Building the Kantorovich potential of three electrons on 9 sites of a triangular lattice

A finite lattice model has three electrons, at most two per site. Along two unit vectors at 60°, the sites are A (3,0), B (1,1), C (2,1), D (3,1), E (0,2), F (1,2), G (2,2), H (3,2), J (1,3):

      A
   B C D
  E F G H
     J

The Coulomb pair energy 36/r is rounded to w = 36, 21, 18, 14, 12 at squared distances r² = 1, 3, 4, 7, 9. A pair on one site has w = 70. The mean occupations are ρ = A 1.5, B 0.2, C 0.3, D 0.3, E 0.1, F 0.2, G 0.2, H 0.1, J 0.1. A plan is a mixture of configurations (lists of occupied sites) with these means, and V is the least mean repulsion of any plan. No quantum state with these occupations has less.

The pair energies are
   A  B  C  D  E  F  G  H  J
A 70 21 36 36 14 18 21 18 14
B    70 36 18 36 36 21 14 18
C       70 36 21 36 36 21 21
D          70 14 21 36 36 18
E             70 36 18 12 21
F                70 36 18 36
G                   70 36 36
H                      70 21
J                         70

Given any potential u on the sites, call a configuration's repulsion minus its sum of u its net energy. If c is the lowest of the 156 net energies, averaging gives V ≥ c + Σ u_i ρ_i. Start from the potential of ρ less the one unit of charge nearest the site (its own first), rounded: u = A 73, B 40, C 68, D 61, E 28, F 39, G 45, H 35, J 30. The lowest is ACH, with c = 75 − 73 − 68 − 35 = −101, so V ≥ −101 + 182.3 = 81.3.

If every lowest configuration has at most k electrons in a set S, but ρ(S) > k, raising u on S by δ gains δ(ρ(S) − k), until a fuller configuration ties. Each step scans many sets for an S with a large gain. It lists the configurations that are lowest, then one that ties with them soonest and its present net energy.
1. S = A has ρ = 1.5 but gets 1 from ACH. AAF has 2 there, at 106 − 73 − 73 − 39 = −79, so δ = 22. Now u = (95, 40, 68, 61, 28, 39, 45, 35, 30), c = −123, V ≥ 92.3.
2. S = ABCDE has ρ = 2.4 but gets 2 from AAF, AAG, ACH. ABD has 3 there, at 75 − 95 − 40 − 61 = −121, so δ = 2. Now u = (97, 42, 70, 63, 30, 39, 45, 35, 30), c = −127, V ≥ 93.1.
3. S = ACD has ρ = 2.1 but gets 2 from AAF, AAG, ABD, ACH. AAC has 3 there, at 142 − 97 − 97 − 70 = −122, so δ = 5. Now u = (102, 42, 75, 68, 30, 39, 45, 35, 30), c = −137, V ≥ 93.6.
4. S = EJ has ρ = 0.2 but gets none from AAC, AAF, AAG, ABD, ACD, ACH. AAE has 1 there, at 98 − 102 − 102 − 30 = −136, so δ = 1. Now u = (102, 42, 75, 68, 31, 39, 45, 35, 31), c = −137, V ≥ 93.8.

The lowest configurations can now be mixed into ρ, and such a plan attains the bound:
probability | configuration | repulsion | sum of u
0.2 | AAF | 70 + 18 + 18 = 106 | 243
0.2 | AAG | 70 + 21 + 21 = 112 | 249
0.2 | ABD | 21 + 36 + 18 = 75 | 212
0.1 | AAE | 70 + 14 + 14 = 98 | 235
0.1 | ACD | 36 + 36 + 36 = 108 | 245
0.1 | ACH | 36 + 18 + 21 = 75 | 212
0.1 | ACJ | 36 + 14 + 21 = 71 | 208
Hence V = 0.2·106 + 0.2·112 + 0.2·75 + 0.1·98 + 0.1·108 + 0.1·75 + 0.1·71 = 93.8, which is 81.17 below the mean field, ½Σ_ij w_ij ρ_i ρ_j = 174.97. Relative to that 81.17, the gap was 15% initially, 1.8% after step 1, 0.86% after step 2 and 0.25% after step 3.

Since c doesn't depend on ρ, the same u is a tangent bound for every other density:
charge moved | tangent bound | exact | an optimal plan
0.1 from B to C | 93.8 + 0.1·33 = 97.1 | 97.1 | 0.2 AAF + 0.2 AAG + 0.2 ACD + 0.1 AAE + 0.1 ABD + 0.1 ACH + 0.1 ACJ
0.1 from F to J | 93.8 − 0.1·8 = 93 | 93 | 0.2 AAG + 0.2 ABD + 0.1 AAE + 0.1 AAF + 0.1 AAJ + 0.1 ACD + 0.1 ACH + 0.1 ACJ
0.3 from C to G | 93.8 − 0.3·30 = 84.8 | 87.6 | 0.4 AAG + 0.2 ADF + 0.1 AAJ + 0.1 ABG + 0.1 ABH + 0.1 ADE
0.4 from A to G | 93.8 − 0.4·57 = 71 | 77 | 0.2 ABG + 0.2 ACG + 0.2 ADF + 0.1 AAG + 0.1 ACH + 0.1 ADJ + 0.1 AEG